Anderson's cluster bound for the three-state quantum Potts model on the infinite square lattice

Each site is bonded to its four nearest neighbours. Each site has one of three colours. A bond with equal colours has energy J, and each change of one site's colour has amplitude −h. Enclose the ground-state energy per site, e₀, for
  J = −3; h = 5

The lattice contains a star with four arms, with bonds 1–2, 1–3, 1–4, 1–5. Let K be the same model on this cluster, with J = −3; h = 6 on site 1 and 1 elsewhere. Its couplings total ΣJ = −12, Σh = 10, which is what H has for 2 sites, counting half of each bond at a site. The lattice's symmetries reach every site and every bond, so all copies of K add up to a multiple of H. Hence e₀ is at least K's lowest level divided by that number of sites.

No off-diagonal element is positive, so by Perron–Frobenius some ground state is nonnegative and has every symmetry. Up to the site permutations (2 3 4 5) and (2 3), and renaming the colours, the amplitudes (with their weights) are ψ₁ on AAAAA (3), ψ₂ on AAAAB (24), ψ₃ on AAABB (36), ψ₄ on AAABC (36), ψ₅ on AABBB (24), ψ₆ on AABBC (72), ψ₇ on ABBBB (6), ψ₈ on ABBBC (24), ψ₉ on ABBCC (18). The weight w counts the configurations that share an amplitude. K is symmetric for the squared norm Σ wψ², and ⟨K⟩ = Σ wψ(Kψ)/Σ wψ². On the amplitudes, K acts as
  (Kψ)₁ = −12ψ₁ − 8ψ₂ − 12ψ₇
  (Kψ)₂ = −ψ₁ − 10ψ₂ − 3ψ₃ − 3ψ₄ − 6ψ₅ − 6ψ₈
  (Kψ)₃ = −2ψ₂ − 12ψ₃ − 2ψ₄ − 2ψ₅ − 2ψ₆ − 6ψ₉
  (Kψ)₄ = −2ψ₂ − 2ψ₃ − 6ψ₄ − 16ψ₆
  (Kψ)₅ = −6ψ₂ − 3ψ₃ − 3ψ₅ − 3ψ₆ − ψ₇ − 7ψ₈
  (Kψ)₆ = −ψ₃ − 8ψ₄ − ψ₅ − 11ψ₆ − ψ₈ − ψ₉
  (Kψ)₇ = −6ψ₁ − 4ψ₅ − 6ψ₇ − 4ψ₈
  (Kψ)₈ = −6ψ₂ − 7ψ₅ − 3ψ₆ − ψ₇ − 3ψ₉
  (Kψ)₉ = −12ψ₃ − 4ψ₆ − 4ψ₈
For any positive ψ, the lowest level is a weighted average of the entry-by-entry ratios Kψ/ψ, as the overlap of ψ with that nonnegative ground state shows. So the least ratio is a lower bound (Barta). ψ = (78, 57, 46, 44, 42, 38, 43, 37, 35) gives Kψ = (−1908, −1392, −1124, −1078, −1022, −930, −1042, −898, −852), so e₀ ≥ (−49/2)/2 = −49/4 = −12.25.

For an upper bound, give every site the unnormalized amplitudes (1, 1, 1). Two colours agree with probability 1/3, and the operator that sums all changes of a site's colour has the mean 2. With 2 bonds per site, e₀ ≤ −6·(1/3) − 5·2 = −12.

Hence −12.25 ≤ e₀ ≤ −12, a gap of 2.5% of the trial energy's depth below the spectrum's mean (at −2).